The order of the low levels of NeHe¹⁰⁺ at R = 0.3 bohr

Two electrons move in the continuum around fixed nuclei: Ne and He are a distance R apart, where R = 0.3. In atomic units Ĥ = h₁ + h₂ + 1/r₁₂, with h = −∇²/2 − 10/r_Ne − 2/r_He. Energies omit the nuclear repulsion, 20/0.3 ≈ 66.667. The point group is C∞v, of whose rotations about the z axis only multiples of 45° are used to sort the states. Levels are numbered 1¹Σ⁺, 2¹Σ⁺, … in each sector. How much of their order can be proved?

Bounds are rounded outwards (lower ones down, upper ones up). Gaps come from the printed numbers.

The states of h below −3.8 are counted by the eigenvalues above 1 of its Birman–Schwinger kernel. Expanding that in 1300 Sturmians, with a bound on the rest, shows that eigenvalue number 31 is at most 0.882, so there are only 30: 10×σ + 6×π + 3×δ + φ. Gaussian orbitals |i⟩ approximate those, and 3×π + 5×σ + δ more allow for correlation. Bounds on their residuals prove h ≥ Σ eᵢ|i⟩⟨i| − 3.8(1 − P), where P projects on all 43. These are the main ones used below, with their radius about the centre of charge, their mean inverse distance from each kind of centre (which shows where they sit) and their e:

orbital | √⟨r²⟩ | ⟨1/r_Ne⟩ | ⟨1/r_He⟩ | e
1σ | 0.177 | 10.00 | 3.42 | −56.720
2σ | 0.443 | 3.08 | 4.11 | −19.599
1π | 0.492 | 2.74 | 2.24 | −16.755
3σ | 0.605 | 2.66 | 1.65 | −15.679
4σ | 1.1 | 1.34 | 1.57 | −8.374
5σ | 0.92 | 1.40 | 1.48 | −8.216
2π | 0.93 | 1.34 | 1.38 | −8.063
1δ | 0.96 | 1.29 | 1.23 | −7.842
3π | 1.2 | 1.26 | 1.11 | −7.633
6σ | 1.3 | 1.22 | 0.90 | −7.273

Without repulsion a configuration has its bare energy, the sum of its e. A state with an electron outside P is only known to lie above −56.720 − 3.8 = −60.520, a ceiling on every bound from these orbitals. Bazley's projection restores part of the repulsion: by Cauchy–Schwarz, 1/r₁₂ is at least the operator that is (Q r₁₂ Q)⁻¹ on a set Q of configurations and 0 elsewhere, so that replacement lowers every level. Here Q holds all 1849 products, and the true Ĥ in the same space gives upper bounds (14 s). Each gap is relative to the level's distance below the one-electron ion at −56.714.

level | leading configuration (uncertified) | its bare energy | lower | upper | gap
1¹Σ⁺ | (1σ)² over 99% | −56.720 − 56.720 = −113.440 | −107.754 | −107.313 | 0.87%
1³Σ⁺ | 1σ 2σ over 99% | −56.720 − 19.599 = −76.319 | −73.878 | −73.840 | 0.22%
2¹Σ⁺ | 1σ 2σ 99% | −56.720 − 19.599 = −76.319 | −73.438 | −73.295 | 0.86%
1³Π | 1σ 1π over 99% | −56.720 − 16.755 = −73.475 | −71.123 | −71.089 | 0.24%
1¹Π | 1σ 1π 98% | −56.720 − 16.755 = −73.475 | −70.844 | −70.748 | 0.68%
2³Σ⁺ | 1σ 3σ 99% | −56.720 − 15.679 = −72.399 | −70.387 | −70.363 | 0.18%
3¹Σ⁺ | 1σ 3σ 98% | −56.720 − 15.679 = −72.399 | −70.076 | −69.984 | 0.69%
3³Σ⁺ | 1σ 4σ 96% | −56.720 − 8.374 = −65.094 | −63.938 | −63.907 | 0.43%
4¹Σ⁺ | 1σ 4σ 97% | −56.720 − 8.374 = −65.094 | −63.850 | −63.786 | 0.90%
4³Σ⁺ | 1σ 5σ 97% | −56.720 − 8.216 = −64.936 | −63.647 | −63.598 | 0.71%
5¹Σ⁺ | 1σ 5σ 98% | −56.720 − 8.216 = −64.936 | −63.633 | −63.578 | 0.80%
2³Π | 1σ 2π 98% | −56.720 − 8.063 = −64.783 | −63.533 | −63.487 | 0.68%
2¹Π | 1σ 2π 98% | −56.720 − 8.063 = −64.783 | −63.522 | −63.471 | 0.75%
1³Δ | 1σ 1δ 98% | −56.720 − 7.842 = −64.562 | −63.351 | −63.306 | 0.68%
1¹Δ | 1σ 1δ 98% | −56.720 − 7.842 = −64.562 | −63.347 | −63.300 | 0.71%
3³Π | 1σ 3π 98% | −56.720 − 7.633 = −64.353 | −63.227 | −63.200 | 0.42%
3¹Π | 1σ 3π 97% | −56.720 − 7.633 = −64.353 | −63.160 | −63.110 | 0.78%
5³Σ⁺ | 1σ 6σ 98% | −56.720 − 7.273 = −63.993 | −62.977 | −62.952 | 0.40%

The same calculation puts every other level at −62.895 or above, so exactly 5·1 + 4·2 + 5·3 + 4·6 = 52 states lie lower, counting each level's spin and spatial degeneracy. The proved order is 1¹Σ⁺ < 1³Σ⁺ < 2¹Σ⁺ < 1³Π < 1¹Π < 2³Σ⁺ < 3¹Σ⁺ < 3³Σ⁺ < 4¹Σ⁺ < {4³Σ⁺, 5¹Σ⁺} < {2³Π, 2¹Π} < {1³Δ, 1¹Δ} < 3³Π < 3¹Π < 5³Σ⁺, with overlapping enclosures in braces.

Separate Temple–Lehmann bounds with correlated Gaussians narrow 1¹Σ⁺ to [−107.3238502, −107.3237992], 1³Σ⁺ to [−73.84596, −73.84434], 2¹Σ⁺ to [−73.30562, −73.30467], 1³Π to [−71.09500, −71.09185] and 3¹Σ⁺ to [−69.9900, −69.9888].

Where one configuration makes up at least half of both a triplet and a singlet of the same symmetry, the best of these enclosures test Hund's rule. The means are those of the pure configuration in each spin:

configuration | levels | ⟨r₁₂⟩ | ⟨1/r₁₂⟩ | singlet − triplet | lower level
1σ 2σ | 1³Σ⁺, 2¹Σ⁺ | 0.471, 0.436 | 2.52, 3.13 | [0.53872, 0.54129] | triplet
1σ 1π | 1³Π, 1¹Π | 0.493, 0.462 | 2.44, 2.86 | [0.24785, 0.34700] | triplet
1σ 3σ | 2³Σ⁺, 3¹Σ⁺ | 0.574, 0.560 | 2.07, 2.52 | [0.3730, 0.3982] | triplet
1σ 4σ | 3³Σ⁺, 4¹Σ⁺ | 1.04, 1.03 | 1.21, 1.33 | [0.057, 0.152] | triplet
1σ 5σ | 4³Σ⁺, 5¹Σ⁺ | 0.876, 0.875 | 1.37, 1.40 | [−0.035, 0.069] | undecided
1σ 2π | 2³Π, 2¹Π | 0.893, 0.892 | 1.33, 1.35 | [−0.035, 0.062] | undecided
1σ 1δ | 1³Δ, 1¹Δ | 0.911, 0.910 | 1.29, 1.30 | [−0.041, 0.051] | undecided
1σ 3π | 3³Π, 3¹Π | 1.10, 1.09 | 1.18, 1.28 | [0.040, 0.117] | triplet